¹⁰⁴Sn in the d5/2–g7/2–s1/2–d3/2–h11/2 shell model with a surface delta force

¹⁰⁴Sn is modelled as four neutrons outside an inert ¹⁰⁰Sn core, in the finite basis of the orbits 1d5/2, 0g7/2, 2s1/2, 1d3/2 and 0h11/2 at ε = 0, 0.2, 2.4, 2.6 and 3 MeV. They interact only through the surface delta force −4πA δ(Ω₁₂), with all radial integrals set to 1 and A = 0.15 MeV. Bound the ground-state energy E, the lowest of 2,894 levels.

After allowing for any numerical error, bounds are rounded outwards (lower ones down, upper ones up). Gaps come from the printed numbers.

Some diagonal elements of the interaction V, in MeV:
d5/2–d5/2, J = 0, 2, 4: −0.45, −0.10, −0.04
d5/2–g7/2, J = 1…6: 0, −0.03, 0, −0.08, 0, −0.21
d5/2–s1/2, J = 2, 3: −0.18, 0
g7/2–g7/2, J = 0, 2, 4, 6: −0.60, −0.14, −0.07, −0.03
g7/2–s1/2, J = 3, 4: 0, −0.13
s1/2–s1/2, J = 0: −0.15
Between J = 0 pairs in d5/2, g7/2, s1/2, d3/2, h11/2, V ≈ [−0.45, −0.52, −0.26, −0.37, −0.64; −0.52, −0.60, −0.30, −0.42, −0.73; −0.26, −0.30, −0.15, −0.21, −0.37; −0.37, −0.42, −0.21, −0.30, −0.52; −0.64, −0.73, −0.37, −0.52, −0.90].

Average over all determinants of (d5/2)⁴. Pair counts times means of the unrounded V are 6·(−0.090) for d5/2–d5/2. With Σε = 0, this centroid, which E can't exceed, is about −0.54.

H is the sum over 6 pairs of V + (ε₁ + ε₂)/3, whose lowest eigenvalues are at least −1.630 (J = 0⁺), −0.547 (J = 2⁺), −0.253 (J = 4⁺) and −0.179 (J = 6⁺). So E ≥ 6·(−1.630) ≥ −9.78. By Yang's bound one pair state holds at most 4·30/(2·32) = 15/8 pairs, so filling the multiplets gives E ≥ (15/8)·(−1.630) + (33/8)·(−0.547) ≥ −5.32.

Minimizing ⟨H⟩ over two-body density matrices that obey necessary conditions gives a lower bound. Coupled to good angular momentum, the matrix has 160 entries. D, Q and G require ⟨O†O⟩ ≥ 0 for O = aa, a†a† and a†a, and T1 and T2 require ⟨O†O + OO†⟩ ≥ 0 for a†a†a† and a†a†a, in blocks labelled by the rank and parity of O. Where a row's optimum clearly violates a block not yet imposed, one is named.
conditions | blocks, largest size | E ≥ | gap | violated eigenvalue | time
D | 17, 9 | −9.7789 | 465% | G(1⁺): −0.48 | 50 ms
DQ | 34, 9 | −9.7789 | 465% | G(1⁺): −0.48 | 0.1 s
DG | 37, 14 | −2.1957 | 1.3% | T2(7/2⁺): −0.013 | 0.2 s
DQG | 54, 14 | −2.1957 | 1.3% | T2(7/2⁺): −0.013 | 0.3 s
+T1 | 81, 37 | −2.1957 | 1.3% | T2(7/2⁺): −0.013 | 2 s
+T2 | 112, 118 | −2.1807 | 0.41% | – | 22 s
From above, Hartree–Fock (0.4 s) gives −0.6861, seniority 0 (14 states, 20 ms) gives −2.1703 and diagonalization in the better parity sector (1,504 states, 50 ms) gives −2.1740. So −2.1807 ≤ E ≤ −2.1740 MeV, with the lower bound from the +T2 row, whose own certificate isn't printed. Gaps to that upper bound are shares of 1.6340 MeV, the trial state's gain below the centroid.

In the trial state, the DQG certificate's squares make up its gap of 0.0217 MeV (D 80%, G 20%). Of its 20 G blocks, these matter most. Listed, from unrounded values, are the lowest eigenvalue at the DQ optimum, the MeV lost if the block is dropped, its squares' value in the trial state, and the main transitions in its leading square.
block | eigenvalue | loss | value | transitions
(1⁺) | −0.48 | 0.55 | <0.001 | 95% h11/2→h11/2
(3⁺) | −0.48 | 0.17 | <0.001 | 79% h11/2→h11/2, 6% d5/2→d5/2
(5⁺) | −0.48 | 0.043 | <0.001 | 92% h11/2→h11/2
(3⁻) | −0.19 | 0.0091 | <0.001 | 71% h11/2→d5/2, 26% h11/2→g7/2

The orbits' occupations (uncertified), and the number of pairs in the fullest J = 0 state, with I the total spin:
optimum | d5/2 | g7/2 | s1/2 | d3/2 | h11/2 | pairs | ⟨I²⟩
DQ | 1.44 | 1.64 | 0.12 | 0.22 | 0.58 | 6.00 | −120.0
DQG | 2.17 | 1.65 | 0.03 | 0.05 | 0.11 | 1.71 | 0.0
+T1 | 2.17 | 1.65 | 0.03 | 0.05 | 0.11 | 1.71 | 0.0
+T2 | 2.14 | 1.68 | 0.03 | 0.04 | 0.11 | 1.71 | 0.1
Hartree–Fock | 3.54 | 0.46 | 0.003 | 0.002 | 0 | 0.53 | 18.5
seniority 0 | 2.13 | 1.70 | 0.03 | 0.04 | 0.11 | 1.72 | 0
diagonalization | 2.13 | 1.69 | 0.03 | 0.04 | 0.10 | 1.72 | 0

The lowest level of each of these spins, with the same H, has these two lower bounds and upper bound:
I | DQG | +T2 | E ≤
0 | −2.20 | −2.18 | −2.17
2 | −2.16 | −2.12 | −1.25
4 | −2.06 | −1.93 | −1.11
6 | −1.85 | −1.58 | −1.10
8 | −1.47 | −1.06 | −0.43
10 | −0.71 | −0.33 | −0.28
Above the I = 0 level, I = 2 lies at 0.05 to 0.93, I = 4 lies at 0.24 to 1.07 and I = 6 lies at 0.59 to 1.08 MeV, and I = 8 and 10 lie above it too.